Adsorbed layer on the checkerboard lattice, with a hard core, V₃ and V₅

The infinite checkerboard lattice consists of the integer points (x, y) with x + y odd, with metric R² = x² + y². Only symmetries that also keep the grid of points with x and y both even count. Each site has an occupation n = 0 or 1, and H = Σ V nᵢnⱼ, counting each pair once, with couplings labelled by symmetry class. No two particles may form a pair of class 1, 2 or 2′. The particles model adatoms on the bridge sites of an fcc(100) face, ignoring any lower symmetry of the substrate.

class | R² | example | pairs per site
1 | 2 | (1,0) to (0,1) | 2
2 | 4 | (−1,0) to (1,0) | 1
2′ | 4 | (0,1) to (2,1) | 1
3 | 8 | (−1,0) to (1,2) | 2
5 | 16 | (−3,0) to (1,0) | 1

Bound the least energy per site E₀ at each coverage θ from 0 to close packing, for (V₃, V₅) = (5, −1) and (1, −1).

With spatial averages θ = ⟨n⟩ and P = ⟨nᵢnⱼ⟩, the energy per site is E = 2V₃P₃ + V₅P₅. An inequality that holds in every state of a small cluster can be averaged over all the cluster's symmetry images. That makes it a linear constraint on these moments in any configuration, periodic or not. Below, a, b, c, … are the values on a cluster's sites, in order, and brackets give the classes of their pairs. Coexisting domains of two structures attain the chord between their points (θ, E). Kanamori's method proves a chord to be E₀ by writing E minus the chord as a sum of nonnegative terms.

For (5, −1), E = 10P₃ − P₅. A search of periodic cells suggests these structures, with moments (θ, P₃, P₅):
I: the empty lattice; (0, 0, 0); E = 0
II: particles only at (0,1), with periods (4,0), (0,4) (8-site 2×2 cell); (1/8, 0, 1/8); E = −1/8
III: particles only where 3x + y ≡ 1 mod 12 (12-site cell); (1/6, 0, 1/12); E = −1/12
IV: particles only where 2x − y ≡ 0 mod 5 (10-site √5×√5 cell); (1/5, 0, 0); E = 0
V: particles only where 3x + y ≡ 1 mod 8 (8-site cell); (1/4, 1/8, 0); E = 5/4

On the pair a (−3,0), b (1,0) [in class 5], L₁ = ⟨b(1−a)⟩ = θ − P₅ ≥ 0.
Chord I–II is exact, as E + θ = L₁ + 10P₃ ≥ 0.
On the 10-site cluster a (0,−1), b (2,−1), c (−1,0), d (1,0), e (3,0), f (0,1), g (2,1), k (−1,2), l (1,2), m (3,2), add these lines, whose means follow the arrows:
  2(c + e) − 2(a + b + d + f + g + l) → −8θ
  2(ag + bf) + cl + dk + dm + el → 8P₃
  −2km − 6ce → −8P₅
  2(ak + al + bl + bm) − 2(ae + bc + cg + ef) → 0, in a further class 4, with R² = 10
Over 43 allowed states the least sum is −2, so L₂ = 1 − 4θ + 4P₃ − 4P₅ ≥ 0.
Chord II–III is exact, as E − (θ − 1/4) = (1/4)L₂ + 9P₃ ≥ 0.
On a (0,−1), b (2,−1), c (−1,0), d (1,0), e (3,0), f (0,1), g (2,1), k (1,2), add:
  c + e − 2(a + b + d + f + g + k) → −10θ
  2(ag + bf) + ck + ek → 6P₃
  −4ce → −4P₅
  2(ak + bk) − (ae + bc + cg + ef) → 0, in class 4
Over 23 allowed states the least sum is −2, so L₃ = 1 − 5θ + 3P₃ − 2P₅ ≥ 0.
Chord III–IV is exact, as E − ((5/2)θ − 1/2) = (1/2)L₃ + (17/2)P₃ ≥ 0.
On a (0,−1), b (−1,0), c (1,0), d (3,0), e (0,1), f (2,1), g (1,2), add:
  d − (a + b + c + e + f + g) → −5θ
  af + bg → 2P₃
  −bd → −P₅
  ag + bf − (ad + de) → 0, in class 4
Over 18 allowed states the least sum is −1, so L₄ = 1 − 5θ + 2P₃ − P₅ ≥ 0.
Chord IV–V is exact, as E − (25θ − 5) = 5L₄ + 4P₅ ≥ 0.
On (−1,0), (3,0), (1,2) [ac, bc in class 3; ab in 5], the integer N = a+b−c has ⟨N⟩ = θ and ⟨N²⟩ = 3θ − 4P₃ + 2P₅, so N(N−1) ≥ 0 gives L₅ = θ − 2P₃ + P₅ ≥ 0.
Also 1/4 − θ = (1/4)L₄ + (1/4)L₅, so V is close-packed.

So at chemical potential μ the ground state has θ = 1/8 for −1 < μ < 1, θ = 1/6 for 1 < μ < 5/2 and θ = 1/5 for 5/2 < μ < 25. A linear program at fixed θ also bounds E₀, starting from the range that the one-site moment leaves each term alone (Fréchet's inequalities). The table gives its bound at the θ of II, III, IV and V as larger clusters are admitted, and the worst gap there, relative to |E| = 5/4 of V.

θ | 1/8 | 1/6 | 1/5 | 1/4 | gap
each term alone (Fréchet) | −1/8 | −1/6 | −1/5 | −1/4 | 120%
plus L on ≤ 3 sites | −1/8 | −1/6 | −1/5 | −1/4 | 120%
plus L on ≤ 7 sites | −1/8 | −1/6 | 0 | 5/4 | 6.7%
plus L on ≤ 8 sites | −1/8 | −1/12 | 0 | 5/4 | 0
plus L on ≤ 10 sites | −1/8 | −1/12 | 0 | 5/4 | 0

For (1, −1), E = 2P₃ − P₅. The candidates are:
I: θ = 0, E = 0
II: θ = 1/8, E = −1/8
III: θ = 1/6, E = −1/12
IV: θ = 1/5, E = 0
VI: particles only at (1,0), with periods (2,2), (2,−2) (4-site √2×√2 cell); (1/4, 1/4, 1/4); E = 1/4

Chord I–II is exact, as E + θ = L₁ + 2P₃ ≥ 0.
Chord II–III is exact, as E − (θ − 1/4) = (1/4)L₂ + P₃ ≥ 0.
Chord III–IV is exact, as E − ((5/2)θ − 1/2) = (1/2)L₃ + (1/2)P₃ ≥ 0.
Chord IV–VI is exact, as E − (5θ − 1) = L₄ ≥ 0.
So θ = 1/8 for −1 < μ < 1, θ = 1/6 for 1 < μ < 5/2 and θ = 1/5 for 5/2 < μ < 5. At θ = 1/4 the linear program's bound, with Fréchet's inequalities always kept, drops from 1/4 to 1/6 without L₄. No other single L matters there.

The searches whose results were kept took 0.3 s, with candidate clusters and inequalities already listed.